Temple's inequality by Wick ordering in two dimensions

(a) A particle in two dimensions has H = −∇² + V with V = x⁴ + x²y²/2 + y⁴/5 + 4y² (ħ²/2m = 1). E₀ is its lowest energy. Enclose E₀ from the mean and variance of H in a Gaussian.
(b) As in (a), with V = x⁴ + x²y²/2 + y⁴/5 + x² + 4y².
(c) As in (a), with V = x⁴ + x²y²/2 + y⁴/5 + 4x² + 4y².

Bounds are rounded outwards (lower ones down, upper ones up), and energy variances are rounded up. Gaps and percentages come from the rounded numbers as printed.

(a) The ground state is unchanged by every reversal of coordinates that keeps V; let E₁ be the next such level. With V₀ = 4x² + 4y²,
  V − V₀ = (x² + y²/4 − 2)² + 11y⁴/80 + y² − 4
V₀'s first such excited state is the one that grows as x² times its Gaussian, at 2 + 2 + 4 + 4 = 12, so E₁ ≥ 12 − 4 = 8 = ρ. If E₁ ≥ ρ, then (H − E₀)(H − ρ) ≥ 0, so a state of mean energy η < ρ and variance σ² gives Temple's bounds η − σ²/(ρ − η) ≤ E₀ ≤ η.

If a Gaussian φ² gives x the variance α, the Wick powers :x²: = x² − α, :x³: = x³ − 3αx and :x⁴: = x⁴ − 6αx² + 3α² are orthogonal, with ⟨(:xⁿ:)²⟩ = n!αⁿ. Mixed powers are their products. In them, the constant term of Hφ/φ is η and the rest gives σ².

Take φ = e^(−x² − y²), with variances (1/4, 1/4). Then
  Hφ/φ = x⁴ + x²y²/2 + y⁴/5 − 4x² + 4
    = :x⁴: + (1/2):x²y²: + (1/5):y⁴: − (19/8):x²: + (17/40):y²: + 521/160
  σ² = (3/32) + (1/2)²(1/64) + (1/5)²(3/32) + (19/8)²(1/8) + (17/40)²(1/8) ≤ 0.83
with 85% of that from :x²:. So η = 521/160 and E₀ ≥ 521/160 − 0.83/(8 − 521/160) > 3.081.

Take φ = e^(−3x²/4 − y²), with variances (1/3, 1/4). Then
  Hφ/φ = x⁴ + x²y²/2 + y⁴/5 − 9x²/4 + 7/2
    = :x⁴: + (1/2):x²y²: + (1/5):y⁴: − (1/8):x²: + (7/15):y²: + 253/80
  σ² = (8/27) + (1/2)²(1/36) + (1/5)²(3/32) + (1/8)²(2/9) + (7/15)²(1/8) ≤ 0.338
with 88% of that from :x⁴:. So η = 253/80 and E₀ ≥ 253/80 − 0.338/(8 − 253/80) > 3.092.

So 3.092 ≤ E₀ ≤ 3.163, a gap of 2.3% of the zero-point energy. Numerically (uncertified) E₀ ≈ 3.1388. On the same scale the lower bounds 3.081 and 3.092 miss it by 1.8% and 1.5%, and the upper bounds 3.257 and 3.163 by 3.8% and 0.77%.

(b) With V₀ = 4x² + 4y²,
  V − V₀ = (x² + y²/4 − 3/2)² + (11/80)(y² − 10/11)² + y² − 26/11
V₀'s first such excited state is the one that grows as x² times its Gaussian, at 2 + 2 + 4 + 4 = 12, so E₁ ≥ 12 − 26/11 > 48/5 = ρ.

Take φ = e^(−x² − y²), with variances (1/4, 1/4). Then
  Hφ/φ = x⁴ + x²y²/2 + y⁴/5 − 3x² + 4
    = :x⁴: + (1/2):x²y²: + (1/5):y⁴: − (11/8):x²: + (17/40):y²: + 561/160
  σ² = (3/32) + (1/2)²(1/64) + (1/5)²(3/32) + (11/8)²(1/8) + (17/40)²(1/8) ≤ 0.361
with 65% of that from :x²:. So η = 561/160 and E₀ ≥ 561/160 − 0.361/(48/5 − 561/160) > 3.4470.

Take φ = e^(−9x²/10 − y²), with variances (5/18, 1/4). Then
  Hφ/φ = x⁴ + x²y²/2 + y⁴/5 − 56x²/25 + 19/5
    = :x⁴: + (1/2):x²y²: + (1/5):y⁴: − (269/600):x²: + (79/180):y²: + 94/27
  σ² = (625/4374) + (1/2)²(25/1296) + (1/5)²(3/32) + (269/600)²(25/162) + (79/180)²(1/8) ≤ 0.207
with 69% of that from :x⁴:. So η = 94/27 and E₀ ≥ 94/27 − 0.207/(48/5 − 94/27) > 3.4476.

So 3.4476 ≤ E₀ ≤ 3.4815, a gap of 0.98% of the zero-point energy. Numerically (uncertified) E₀ ≈ 3.46438. On the same scale the lower bounds 3.4470 and 3.4476 miss it by 0.50% and 0.48%, and the upper bounds 3.5063 and 3.4815 by 1.2% and 0.49%.

(c) With V₀ = 4x² + 4y²,
  V − V₀ = (x² + y²/4)² + 11y⁴/80
V₀'s first such excited state is the one that grows as x² times its Gaussian, at 2 + 2 + 4 + 4 = 12, so E₁ ≥ 12 = ρ.

Take φ = e^(−5x²/4 − y²), with variances (1/5, 1/4). Then
  Hφ/φ = x⁴ + x²y²/2 + y⁴/5 − 9x²/4 + 9/2
    = :x⁴: + (1/2):x²y²: + (1/5):y⁴: − (37/40):x²: + (2/5):y²: + 1693/400
  σ² = (24/625) + (1/2)²(1/100) + (1/5)²(3/32) + (37/40)²(2/25) + (2/5)²(1/8) ≤ 0.134
with 51% of that from :x²:. So η = 1693/400 and E₀ ≥ 1693/400 − 0.134/(12 − 1693/400) > 4.2152.

Take φ = e^(−6x²/5 − 21y²/20), with variances (5/24, 5/21). Then
  Hφ/φ = x⁴ + x²y²/2 + y⁴/5 − 44x²/25 − 41y²/100 + 9/2
    = :x⁴: + (1/2):x²y²: + (1/5):y⁴: − (821/2100):x²: − (169/8400):y²: + 119239/28224
  σ² = (625/13824) + (1/2)²(625/63504) + (1/5)²(5000/64827) + (821/2100)²(25/288) + (169/8400)²(50/441) ≤ 0.0641
with 71% of that from :x⁴:. So η = 119239/28224 and E₀ ≥ 119239/28224 − 0.0641/(12 − 119239/28224) > 4.2164.

So 4.2164 ≤ E₀ ≤ 4.2248, a gap of 0.20% of the zero-point energy. Numerically (uncertified) E₀ ≈ 4.22074. On the same scale the lower bounds 4.2152 and 4.2164 miss it by 0.13% and 0.10%, and the upper bounds 4.2325 and 4.2248 by 0.28% and 0.096%.